Closing an energy window from both sides: 10 electrons in 8 orbitals of the molecule FN=C=S with its F–N bond stretched to 3.05 Å

The molecule CFNS (SMILES FN=C=S), with its F–N bond stretched from 1.36 to 3.05 Å. It lies in the xy plane. Bond lengths in Å: N–C 1.21. We keep 10 electrons in 8 localized RHF/cc-pVDZ orbitals, and freeze the other 28. Filled in the mean field: 1 = σ(N–C), 2 = p(F) − p(N) + px(S), 3 = p(F), 4 = sp(N), 5 = πz(N–C). Empty: 6 = πz*(N–C), 7 = σ*(F–N–C), 8 = σ*(N–C).

H = Σ h_pq E_pq + ½ Σ (pq|rs)(E_pq E_rs − δ_qr E_ps), where E_pq = a_p†a_q + b_p†b_q, and a and b annihilate up and down electrons. Our bounds are for this finite model, defined by these rounded integrals, with h_pq = h_qp, (pq|rs) = (qp|rs) = (rs|pq) and all others zero. Repulsion integrals under 10 were replaced by their mean field. All energies are in millihartree.
h11 = −5018, h22 = −3388, h33 = −3541, h44 = −4373, h55 = −4031, h66 = −3290, h77 = −3986, h88 = −3426, h12 = −2, h14 = −161, h18 = −465, h24 = −41, h27 = 191, h28 = −2, h34 = −2, h47 = 42, h48 = −59, h56 = −493, h78 = 21
(11|11) = 855, (11|22) = 239, (11|33) = 153, (11|44) = 504, (11|55) = 608, (11|66) = 547, (11|77) = 535, (11|88) = 759, (22|22) = 494, (22|33) = 581, (22|44) = 252, (22|55) = 227, (22|66) = 212, (22|77) = 311, (22|88) = 238, (33|33) = 902, (33|44) = 183, (33|55) = 156, (33|66) = 142, (33|77) = 265, (33|88) = 155, (44|44) = 778, (44|55) = 524, (44|66) = 442, (44|77) = 562, (44|88) = 533, (55|55) = 555, (55|66) = 497, (55|77) = 480, (55|88) = 582, (66|66) = 514, (66|77) = 427, (66|88) = 550, (77|77) = 543, (77|88) = 535, (88|88) = 733
(12|12) = 12, (14|14) = 13, (15|15) = 83, (16|16) = 28, (17|17) = 32, (18|18) = 159, (23|23) = 29, (24|24) = 13, (27|27) = 119, (45|45) = 54, (46|46) = 47, (47|47) = 80, (48|48) = 37, (56|56) = 139, (57|57) = 17, (58|58) = 36, (67|67) = 15, (68|68) = 46, (78|78) = 37
(11|14) = −21, (11|18) = 50, (11|27) = −124, (11|28) = −10, (11|48) = 57, (11|56) = 28, (22|18) = 20, (22|27) = 121, (22|28) = 10, (22|47) = −10, (22|56) = 23, (33|18) = 10, (33|24) = 13, (33|27) = 201, (33|28) = 16, (33|47) = −11, (33|56) = 18, (44|14) = 19, (44|18) = 121, (44|27) = −139, (44|28) = −10, (44|48) = −60, (44|56) = 168, (55|18) = 56, (55|27) = −109, (55|48) = 25, (55|56) = 65, (66|27) = −87, (66|48) = 32, (66|56) = −13, (77|14) = 17, (77|18) = 93, (77|27) = −91, (77|56) = 94, (88|14) = −16, (88|18) = 49, (88|27) = −121, (88|28) = −10, (88|48) = 40, (88|56) = 31
(12|17) = −14, (12|47) = −18, (12|78) = −18, (14|18) = 27, (14|56) = 28, (15|45) = 31, (15|46) = 37, (15|68) = 55, (16|45) = 17, (16|58) = 30, (16|68) = −10, (17|24) = −13, (17|28) = −12, (17|47) = 30, (17|78) = 25, (18|27) = −43, (18|48) = −23, (18|56) = 114, (23|37) = 14, (24|47) = −32, (27|56) = −39, (45|46) = 48, (45|58) = 18, (45|68) = 14, (46|68) = 22, (47|78) = 27, (48|56) = −26, (57|67) = 11

We want a narrow window on the energy E of the lowest singlet. Is the lower bound or the trial state more at fault? The variational 2-RDM (two-electron reduced density matrix) lower bound, or bootstrap, is a semidefinite program. Its unknowns are the one- and two-body moments (expectation values), and it minimizes ⟨H⟩ under conditions that the true state meets. The moments that it finds, the minimizer, need not be those of any state. They can be taken real, and averaged over spin rotations and the changes of orbitals' signs that leave H unchanged. We start with the sum rules ⟨N⟩ = 10, ⟨E_pq N⟩ = 10⟨E_pq⟩ and ⟨S²⟩ = 0, and with ⟨O†O⟩ ≥ 0 for every O that removes two electrons (the P condition), adds two (Q) or moves one (G). At each step we try further conditions, going on to larger ones, up to a limit, if none gains much. We shortlist them by their results, and from that list keep the cheapest that gains at least two thirds as much as the best. We then try some larger trial states, and take the smallest that would gain more than that condition did. As if full CI were out of reach, we allow at most 999 coefficients.

For orbital 1, say, α1 = a1†a1, β1 = b1†b1, α1′ = 1 − α1, n1 = E11, m1 = 2 − n1, S1 is its spin, and z1 and s1 project on zero and single occupation. A configuration lists the number of electrons in each orbital. The upper bound comes from a cheap configuration-interaction (CI) trial state, here CI in the configurations 22222000, 22220200, 12221101, 20222020, 02222002, 22202020, 21221110 and 11222011, at −23886.488. Its main configurations, with their weights rounded down, are 22222000 95.1%, 22220200 1.6%, 20222020 1.3%, 22202020 0.65%, 12221101 0.56%, 21221110 0.27%. We start from the minimizer's likeliest configuration, and add others, now and later, in order of their gains in perturbation theory. Numbers are computed in floating point unless they are called proved. Proved bounds are rounded outwards. Unproved energies and gains can be off by 1 in their last digit, as we round them so that they add up. Working uses the printed numbers, an expectation value given without working uses the unrounded moments, and a 0 may be a small number rounded.

Step 1. P, Q and G give −23913.789, which leaves a gap of 27.301. We show a few of the moments, rounded, in units of 10⁻⁴. We mostly pick ones that differ a lot from the trial state's, or that a test below depends on.
moment | meaning | trial state | minimizer
m2 | holes in orbital 2 | 306 | 1079
n7 | electrons in σ*(F–N–C) | 438 | 1221
z1 | σ(N–C) empty | 20 | 53
m1n7 | holes in σ(N–C) times electrons in σ*(F–N–C) | 7 | 263
m1n8 | holes in σ(N–C) times electrons in σ*(N–C) | 146 | 262
S1·S6 | spin correlation of σ(N–C) and πz*(N–C) | 14 | 32
E72 | an electron from orbital 2 to σ*(F–N–C) | 0 | −1847
Against the trial state, the minimizer changes the terms of H that move no electrons by +51.70. Among the others, it saves most on moving an electron from orbital 2 to σ*(F–N–C) (−21.51), then a pair from orbital 2 to σ*(F–N–C) (−15.46), then an electron from πz(N–C) to πz*(N–C) (−7.13).
With K = n6 + n7 + n8 electrons excited, ⟨K(K − 1)⟩/⟨K⟩ would be 1 for double excitations alone. It is 1.00 in the trial state and 1.81 in the minimizer, whose excitations come in larger bunches.

Erdahl's T1 condition is ⟨O†O + OO†⟩ ≥ 0 for any sum O of products of three annihilators. The three-body terms cancel. T2 is like T1, but for products of a creator followed by two annihilators. The negative eigenvalues of the whole T1 matrix, over spin orbitals, add up to −1932 in those units, with most weight on products of the orbitals 178 (11%), 256 (11%), 168 (6%) and 566 (5%). Those of T2 add up to −11942, led by 7†26 (6%), 7†56 (3%), 7†27 (3%) and 6†56 (2%).

To find the numbered tests, we scan thousands of simple inequalities at the minimizer, and pick a few that it breaks, favouring short ones with a large estimated gain.

(1) X = β7 + α8 − α1′ takes integer values, so X(X − 1) ≥ 0.
⟨½X(X − 1)⟩ = ⟨α1′ − α1′β7 − α1′α8 + β7α8⟩ = 83 − 69 − 78 + 33 = −31, which is impossible. The trial state gives 5.3. Mixing in 31/36.3 ≈ 85% of the trial state would repair it, so alone it can close at most that much of the gap.

(2) The spin of πz*(N–C) can couple to σ(N–C) only while that holds one electron, and S1·S6 is −¾ in a singlet and ¼ in a triplet. So S1·S6 ≤ ¼ s1.
⟨¼ s1 − S1·S6⟩ = ¼(60) − 32 = −17, which is impossible. The trial state gives 2.

Braces limit O to some orbitals. Three sets in braces give the orbitals for each of O's three factors. Doublet or quartet limits O to that spin. We can ask that a few orbitals have a positive reduced density matrix, with only the electron numbers and spins that the other orbitals can complete. Its higher moments are new unknowns, shared with any other condition on those orbitals.
A condition's cost is its number of Lagrange multipliers: one for an equation or inequality, and r(r + 1)/2 for each spin block with r rows, which makes 6304 for P, Q and G. Its least eigenvalue is that of its matrix at the current minimizer, in the moments' units, with a row for each distinct product of operators. Its gain is the rise in the bound when we add it and solve again. A density matrix has a row for each allowed state. Higher moments are chosen to make the least eigenvalue as large as possible, even where kept conditions share them.
To search for good orbitals for a type of condition, we estimate the gains of many choices, solve with up to three of the most promising, and list the best. Other candidates may just take the orbitals of a numbered test. In all we solve with 12 conditions, and list 8.
condition | cost | least eigenvalue | gain
(1) alone | 1 | – | 0.316
(2) alone | 1 | – | 0.101
density matrix of {1,6} | 15 | −8.6 | 0.101
(1) for every choice of orbitals | 168 | – | 0.316
quartet T2 on {2,7}†{1,5,6,7}{2,5,6,7} | 210 | −113 | 1.128
T1 on {1,8}{2,8}{1,4,7,8} | 238 | −53 | 0.663
T2 on {1,2,8} | 423 | −28 | 0.393
doublet T2 on {5,6,7}†{2,5,7}{2,5,6,7} | 1035 | −114 | 0.823
We keep quartet T2 on {2,7}†{1,5,6,7}{2,5,6,7}, and the gap falls to 26.173.

We can also lower the upper bound. The trial state has 11 coefficients, one for each spin-adapted configuration, and we try some with more.
trial state | coefficients | fall in energy
the same CI with 21222010, 22211101, 22202200 and 20221120 added | 16 | 8.472
CI with a fixed number of electrons in each group of orbitals (2 in {1,8}, 2 in {2,7}, 2 in {3}, 2 in {4}, 2 in {5,6}) | 37 | 7.975
CISD (up to two electrons moved from 22222000) | 136 | 11.523
CISDT (up to three electrons moved from 22222000) | 466 | 14.368
We move to the same CI with 21222010, 22211101, 22202200 and 20221120 added, at −23894.960, and the gap falls to 17.701.

Step 2.
moment | meaning | trial state | minimizer
m2 | holes in orbital 2 | 707 | 1059
n7 | electrons in σ*(F–N–C) | 812 | 1206
m1m2 | holes in σ(N–C) times holes in orbital 2 | 9 | 124
m1n8 | holes in σ(N–C) times electrons in σ*(N–C) | 146 | 260
E72 | an electron from orbital 2 to σ*(F–N–C) | −1379 | −1841
⟨K(K − 1)⟩/⟨K⟩ is 1.36, against 0.90 in the trial state.

The negative eigenvalues of T1 add up to −1143, led by 178 (12%), 168 (9%), 566 (6%) and 177 (5%). Those of T2 add up to −7754, led by 7†56 (3%), 2†18 (3%), 5†17 (2%) and 5†47 (2%).

(3) This tests the amplitude for moving two electrons from orbital 2 to σ(N–C) and sp(N) with the T2 operators u = b2†a1a8, v = b1†a1a7 and w = b4†a2a8, writing (u,v) for ⟨u†v + vu†⟩.
(u,u) = ⟨α1β2′α8 + α1′β2α8′⟩ = ⟨α1′ − α1′β2′ − α1′α8 + β2′α8⟩ = 83 − 32 − 78 + 16 = −11, which is already impossible
(v,v) = ⟨α1β1′α7 + α1′β1α7′⟩ = ⟨α1′ − α1′β1′ − α1′α7 + β1′α7⟩ = 83 − 50 − 52 + 54 = 35
(w,w) = ⟨α2β4′α8 + α2′β4α8′⟩ = ⟨α2′ − α2′β4′ − α2′α8 + β4′α8⟩ = 530 − 13 − 13 + 17 = 521
(u,v) = ⟨−a8†b1†b2a7⟩ = −12
(u,w) = ⟨−a1†b4†b2a2⟩ = −41
(v,w) = 0
For O = 12u + 3v + w, (O,O) = 144(−11) + 9(35) + 521 + 72(−12) + 24(−41) + 6(0) = −2596, which is impossible. The trial state gives 1199. So alone it can close at most 2596/3795 ≈ 68% of the gap.

(4) X = β2′ + α8 − α1′ takes integer values, so X(X − 1) ≥ 0.
⟨½X(X − 1)⟩ = ⟨α1′ − α1′β2′ − α1′α8 + β2′α8⟩ = 83 − 32 − 78 + 16 = −11, which is impossible. The trial state gives 3.7. So alone it can close at most 11/14.7 ≈ 75% of the gap.

We solve with 12 conditions, and list 9.
condition | cost | least eigenvalue | gain
(3) alone | 1 | – | 0.157
(4) alone | 1 | – | 0.072
(3) with any coefficients | 6 | −17 | 0.161
density matrix of {1,4,8} | 105 | −1.5 | 0.528
density matrix of {1,2,8} | 105 | −1.6 | 0.282
quartet T2 on {1,2,4,8}†{1,7,8}{2,7,8} | 300 | −23 | 0.393
T2 on {1,4,8} | 423 | −13 | 0.279
doublet T2 on {1,4,8}†{5,6}{1,4,8} | 666 | −30 | 0.933
doublet T2 on {5,6,7}†{2,5,7}{2,5,6,7} | 1035 | −45 | 0.083
We keep doublet T2 on {1,4,8}†{5,6}{1,4,8}, and the gap falls to 16.768.

trial state | coefficients | fall in energy
CI with no singly occupied orbital (DOCI) | 56 | −22.588
CISD (up to two electrons moved from 22222000) | 136 | 3.051
CI with at most two singly occupied orbitals | 476 | −14.115
CISDTQ (up to four electrons moved from 22222000) | 901 | 9.823
We move to CISD (up to two electrons moved from 22222000), at −23898.011, and the gap falls to 13.717.

Step 3.
moment | meaning | trial state | minimizer
m2 | holes in orbital 2 | 703 | 1052
n7 | electrons in σ*(F–N–C) | 802 | 1212
m1n8 | holes in σ(N–C) times electrons in σ*(N–C) | 154 | 236
m5n6 | holes in πz(N–C) times electrons in πz*(N–C) | 766 | 1061
E72 | an electron from orbital 2 to σ*(F–N–C) | −1561 | −1857
Against the trial state, the minimizer changes the terms of H that move no electrons by +31.03. Among the others, it saves most on moving an electron from orbital 2 to σ*(F–N–C) (−7.99), then a pair from orbital 2 to σ*(F–N–C) (−6.96), then two electrons from σ(N–C) and πz(N–C) to πz*(N–C) and σ*(N–C) (−6.04).
⟨K(K − 1)⟩/⟨K⟩ is 1.31, against 0.86 in the trial state.

The negative eigenvalues of T1 add up to −974, led by 178 (9%), 566 (8%), 556 (7%) and 256 (7%). Those of T2 add up to −6629, led by 7†56 (4%), 5†47 (4%), 4†56 (3%) and 4†25 (2%).

(5) X = α2′ + α8 + β8 − α1′ − β1′ takes integer values, so X(X − 1) ≥ 0.
⟨½X(X − 1)⟩ = ⟨α1′ + β1′ + α1′β1′ − α1′α2′ − β1′α2′ − α1′α8 − β1′α8 − α1′β8 − β1′β8 + α2′α8 + α2′β8 + α8β8⟩ = 80 + 80 + 36 − 26 − 32 − 73 − 45 − 45 − 73 + 14 + 18 + 43 = −23, which is impossible. The trial state gives 12.6.

(6) This tests the amplitude for moving a pair from sp(N) to πz(N–C) with the T2 operators u = a4†a5a6 and v = b5†b4a6.
(u,u) = ⟨α4′α5α6 + α4α5′α6′⟩ = ⟨α5′ − α4′α5′ + α4′α6 − α5′α6⟩ = 316 − 38 + 46 − 305 = 19
(v,v) = ⟨β4β5′α6 + β4′β5α6′⟩ = ⟨β4′ − β4′β5′ − β4′α6 + β5′α6⟩ = 96 − 38 − 46 + 226 = 238
(u,v) = ⟨a5†b5†b4a4⟩ = 104
For O = 3u − v, (O,O) = 9(19) + 238 − 6(104) = −215, which is impossible. The trial state gives 86.

We solve with 11 conditions, and list 7.
condition | cost | least eigenvalue | gain
density matrix of {1,4,8} | 105 | −1.1 | 0.462
density matrix of {4,5,6} | 105 | −2.9 | 0.416
(5) for every choice of orbitals | 168 | – | 0.121
T2 on {4,5,6} | 423 | −28 | 0.290
doublet T2 on {1,4,5,8}†{4,5}{6,8} | 528 | −28 | 0.377
T1 on {1,8}{1,4,5,8}{2,4,5,6,7,8} | 1675 | −28 | 1.812
quartet T2 on {4,5,6,8}†{1,4,5,6,8}{2,4,5,6,8} | 1830 | −29 | 1.379
We keep T1 on {1,8}{1,4,5,8}{2,4,5,6,7,8}, and the gap falls to 11.905.

trial state | coefficients | fall in energy
the same CI with 20221120, 20220220, 10221121, 21220210, 02220202, 11220211, 00222022 and 11221111 added | 150 | 5.182
multireference CISD (up to two electrons moved from 22222000 or 20222020) | 228 | 3.407
multireference CISD (up to two electrons moved from 22222000, 20222020 or 21222010) | 298 | 5.159
CISDT (up to three electrons moved from 22222000) | 466 | 2.845
We move to the same CI with 20221120, 20220220, 10221121, 21220210, 02220202, 11220211, 00222022 and 11221111 added, at −23903.193, and the gap falls to 6.723.

Step 4.
moment | meaning | trial state | minimizer
m4n6 | holes in sp(N) times electrons in πz*(N–C) | 38 | 185
m5n6 | holes in πz(N–C) times electrons in πz*(N–C) | 937 | 1038
n6n7 | electrons in πz*(N–C) times electrons in σ*(F–N–C) | 137 | 367
n7n8 | electrons in σ*(F–N–C) times electrons in σ*(N–C) | 20 | 151
E64² | a pair from sp(N) to πz*(N–C) | −510 | −997
⟨K(K − 1)⟩/⟨K⟩ is 1.30, against 0.93 in the trial state.

The negative eigenvalues of T1 add up to −762, led by 277 (9%), 566 (8%), 556 (7%) and 477 (7%). Those of T2 add up to −5591, led by 7†56 (5%), 2†56 (4%), 5†27 (3%) and 5†47 (3%).

(7) This tests the amplitude for moving a pair from sp(N) to πz*(N–C) with the T1 operators u = a5a6b6, v = a1a6b8 and w = a4b4a5.
(u,u) = ⟨α5α6β6 + α5′α6′β6′⟩ = ⟨α5′ − α5′α6 − α5′β6 + α6β6⟩ = 309 − 302 − 217 + 229 = 19
(v,v) = ⟨α1α6β8 + α1′α6′β8′⟩ = ⟨α1′ − α1′α6 − α1′β8 + α6β8⟩ = 75 − 18 − 38 + 39 = 58
(w,w) = ⟨α4β4α5 + α4′β4′α5′⟩ = ⟨1 − α4′ − β4′ − α5′ + α4′β4′ + α4′α5′ + β4′α5′⟩ = 10000 − 94 − 94 − 309 + 81 + 26 + 26 = 9636
(u,v) = ⟨a1†b8†b6a5⟩ = −20
(u,w) = ⟨a6†b6†b4a4⟩ = −499
(v,w) = 0
For O = 20u + 6v + w, (O,O) = 400(19) + 36(58) + 9636 + 240(−20) + 40(−499) + 12(0) = −5436, which is impossible. The trial state gives 3561. So alone it can close at most 5436/8997 ≈ 60% of the gap.

We solve with 16 conditions, and list 9. From a long list like this one we also drop some at random, but never the best of all.
condition | cost | least eigenvalue | gain
(7) alone | 1 | – | 0.134
T1 on {1,5}{4,6}{4,6,8} | 157 | −15 | 0.150
density matrix of {2,5,6,7} | 902 | −2.0 | 0.524
quartet T2 on {4,5,6,8}†{1,4,5,6,8}{2,4,5,6,8} | 1830 | −18 | 0.482
quartet T2 on {1,2,4,7}†{1,4,6,7,8}{2,4,6,7,8} | 1830 | −32 | 0.755
T2 on {1,2,7,8} | 2380 | −25 | 0.282
T1 on {2,6,7}{2,5,6,7}{1,4,5,6,7,8} | 2398 | −40 | 0.368
quartet T2 on {1,2,4,5,7}†{1,4,5,6,7,8}{2,4,5,6,7,8} | 5565 | −43 | 1.803
T1 on {1,2,4,6,7,8}{1,2,4,6,7,8}{1,2,5,6,7,8} | 6301 | −53 | 1.395
We keep quartet T2 on {1,2,4,5,7}†{1,4,5,6,7,8}{2,4,5,6,7,8}, and the gap falls to 4.920.

trial state | coefficients | fall in energy
the same CI with 22200220, 01222012 and 12201121 added | 154 | 0.480
the same CI with 22200220, 01222012, 12201121, 01221112, 21202210, 10222021, 22201120 and 20202220 added | 160 | 0.963
CISDTQ (up to four electrons moved from 22222000) | 901 | 1.590
The condition gained more, so the trial state stays.

We stop here, at our limit of four steps.

T2′ extends T2 by letting each of its two squares add its own single annihilators, on any of the same orbitals, to O.
These four additions cost 8116. Leaving out each addition in turn would lose 0.000, 0.078, 0.889 and 1.803. So quartet T2 on {2,7}†{1,5,6,7}{2,5,6,7} could now be dropped. For comparison, with the last trial state, P, Q and G would leave 5.341 with all of T1 at a cost of 15792, or 2.004 with all of T2′ at a cost of 164856.

For the conditions that we kept, the Lagrange multipliers write H as a constant plus terms with nonnegative expectation values (a sum-of-squares certificate, too long to print). Rounding them and the trial state, checking in exact arithmetic and rounding the result outwards proves −23908.114 ≤ E ≤ −23903.192.
Evaluating the certificate in the trial state shows where the remaining gap is, rounded so as to add up: 0.209 in P, 0.796 in Q, 2.135 in G, 0.139 in doublet T2 on {1,4,8}†{5,6}{1,4,8}, 0.549 in T1 on {1,8}{1,4,5,8}{2,4,5,6,7,8} and 1.092 in quartet T2 on {1,2,4,5,7}†{1,4,5,6,7,8}{2,4,5,6,7,8}. The other condition has under 0.001. Full CI, which is affordable here, gives −23904.910, so 1.717 of the gap is the trial state's own error.